Building the Kantorovich potential of five electrons on 11 sites of a kagome lattice

A finite lattice model has five electrons, at most one per site. Along two unit vectors at 60°, the sites are A (4,0), B (3,1), C (0,2), D (1,2), E (2,2), F (3,2), G (1,3), H (3,3), J (0,4), K (1,4), L (2,4):

        A
       B
  C D E F
     G   H
    J K L

The gate-screened pair energy 100(1/r − 1/√(r² + 36)) is rounded to w = 84, 42, 34, 23, 18, 14, 13, 11 at squared distances r² = 1, 3, 4, 7, 9, 12, 13, 16. The mean occupations are ρ = A 0.4, B 0.75, C 0.55, D 0.15, E 0.45, F 0.7, G 0.15, H 0.7, J 0.5, K 0.15, L 0.5. A plan is a mixture of configurations (lists of occupied sites) with these means, and V is the least mean repulsion of any plan. No quantum state with these occupations has less.

The pair energies are
   B  C  D  E  F  G  H  J  K  L
A 84 14 23 34 42 18 23 11 13 14
B    23 42 84 84 34 34 18 23 23
C       84 34 18 42 13 34 23 14
D          84 34 84 23 42 34 23
E             84 84 42 34 42 34
F                42 84 23 34 42
G                   34 84 84 42
H                      23 42 84
J                         84 34
K                            84

Given any potential u on the sites, call a configuration's repulsion minus its sum of u its net energy. If c is the lowest of the 462 net energies, averaging gives V ≥ c + Σ u_i ρ_i. Start from the Fermi–Amaldi potential, 4/5 of Σ_{j≠i} w_ij ρ_j, rounded: u = A 122, B 162, C 85, D 172, E 199, F 188, G 188, H 150, J 106, K 167, L 139. The lowest is ADEHK, with c = 360 − 122 − 172 − 199 − 150 − 167 = −450, so V ≥ −450 + 744.75 = 294.75.

If every lowest configuration has at most k electrons in a set S, but ρ(S) > k, raising u on S by δ gains δ(ρ(S) − k), until a fuller configuration ties. Each step scans many sets for an S with a large gain. It lists the configurations that are lowest, then one that ties with them soonest and its present net energy.
1. S = BEFHL has ρ = 3.1 but gets 2 from ADEHK. ADEFL has 3 there, at 414 − 122 − 172 − 199 − 188 − 139 = −406, so δ = 44. Now u = (122, 206, 85, 172, 243, 232, 188, 194, 106, 167, 183), c = −538, V ≥ 343.15.
2. S = ABCDEFGHJ has ρ = 4.35 but gets 4 from ADEFL, ADEHK. BDFHJ has 5 there, at 407 − 206 − 172 − 232 − 194 − 106 = −503, so δ = 35. Now u = (157, 241, 120, 207, 278, 267, 223, 229, 141, 167, 183), c = −678, V ≥ 355.4.
3. S = ABCFHJKL has ρ = 4.25 but gets at most 4 from ADEFL, ADEHK, BDFHJ. BCFHK has 5 there, at 378 − 241 − 120 − 267 − 229 − 167 = −646, so δ = 32. Now u = (189, 273, 152, 207, 278, 299, 223, 261, 173, 199, 215), c = −806, V ≥ 363.4.
4. S = ABHL has ρ = 2.35 but gets 2 from BCFHK, BDFHJ. BCEHL has 3 there, at 385 − 273 − 152 − 278 − 261 − 215 = −794, so δ = 12. Now u = (201, 285, 152, 207, 278, 299, 223, 273, 173, 199, 227), c = −830, V ≥ 367.6.
5. S = ABGJKL has ρ = 2.45 but gets 2 from BCEHL, BCFHK, BDFHJ. AEFJL has 3 there, at 352 − 201 − 278 − 299 − 173 − 227 = −826, so δ = 4. Now u = (205, 289, 152, 207, 278, 299, 227, 273, 177, 203, 231), c = −838, V ≥ 369.4.
6. S = ABCGJ has ρ = 2.35 but gets 2 from AEFJL, BCEHL, BCFHK, BDFHJ, BDFJL, BEHJL. BCFHJ has 3 there, at 354 − 289 − 152 − 299 − 273 − 177 = −836, so δ = 2. Now u = (207, 291, 154, 207, 278, 299, 229, 273, 179, 203, 231), c = −842, V ≥ 370.1.
7. S = ABCDEFG has ρ = 3.15 but gets at most 3 from AEFJL, BCEHL, BCFHJ, BCFHK, BDFHJ, BDFJL, BEHJL. BCFGL has 4 there, at 364 − 291 − 154 − 299 − 229 − 231 = −840, so δ = 2. Now u = (209, 293, 156, 209, 280, 301, 231, 273, 179, 203, 231), c = −848, V ≥ 370.4.
8. S = AB has ρ = 1.15 but gets 1 from AEFJL, BCEHL, BCFGL, BCFHJ, BCFHK, BDFHJ, BDFJL. ABEHJ has 2 there, at 387 − 209 − 293 − 280 − 273 − 179 = −847, so δ = 1. Now u = (210, 294, 156, 209, 280, 301, 231, 273, 179, 203, 231), c = −849, V ≥ 370.55.
9. S = ACD has ρ = 1.1 but gets 1 from ABEHJ, ABGHL, AEFJL, BCEHL, BCFGL, BCFHJ, BCFHK, BDFHJ, BDFJL. ABDHK has 2 there, at 341 − 210 − 294 − 209 − 273 − 203 = −848, so δ = 1. Now u = (211, 294, 157, 210, 280, 301, 231, 273, 179, 203, 231), c = −850, V ≥ 370.65.

No set is short now, yet the lowest configurations still can't be mixed into ρ. Maximizing over all potentials at once, a linear program, gives u = (209, 290, 157, 210, 280, 299, 233, 273, 179, 203, 229), c = −844 and V ≥ 370.75. Its lowest configurations do yield a plan, which attains that bound:
probability | configuration | repulsion | sum of u
0.2 | AEFJL | 34 + 42 + 11 + 14 + 84 + 34 + 34 + 23 + 42 + 34 = 352 | 1196
0.15 | BCEHL | 23 + 84 + 34 + 23 + 34 + 13 + 14 + 42 + 34 + 84 = 385 | 1229
0.15 | BCFHJ | 23 + 84 + 34 + 18 + 18 + 13 + 34 + 84 + 23 + 23 = 354 | 1198
0.1 | BCFHK | 23 + 84 + 34 + 23 + 18 + 13 + 23 + 84 + 34 + 42 = 378 | 1222
0.1 | BDFHJ | 42 + 84 + 34 + 18 + 34 + 23 + 42 + 84 + 23 + 23 = 407 | 1251
0.05 | ABDHK | 84 + 23 + 23 + 13 + 42 + 34 + 23 + 23 + 34 + 42 = 341 | 1185
0.05 | ABEHJ | 84 + 34 + 23 + 11 + 84 + 34 + 18 + 42 + 34 + 23 = 387 | 1231
0.05 | ABGHL | 84 + 18 + 23 + 14 + 34 + 34 + 23 + 34 + 42 + 84 = 390 | 1234
0.05 | ACEFL | 14 + 34 + 42 + 14 + 34 + 18 + 14 + 84 + 34 + 42 = 330 | 1174
0.05 | BCFGH | 23 + 84 + 34 + 34 + 18 + 42 + 13 + 42 + 84 + 34 = 408 | 1252
0.05 | BCFGL | 23 + 84 + 34 + 23 + 18 + 42 + 14 + 42 + 42 + 42 = 364 | 1208
Hence V = 0.2·352 + 0.15·385 + 0.15·354 + 0.1·378 + 0.1·407 + 0.05·341 + 0.05·387 + 0.05·390 + 0.05·330 + 0.05·408 + 0.05·364 = 370.75, which is 94.67 below the mean field, Σ_{i<j} w_ij ρ_i ρ_j ≈ 465.42. Relative to that 94.67, the gap was 80% initially, 16% after step 2, 1.4% after step 5, 0.37% after step 7 and 0.11% after step 9.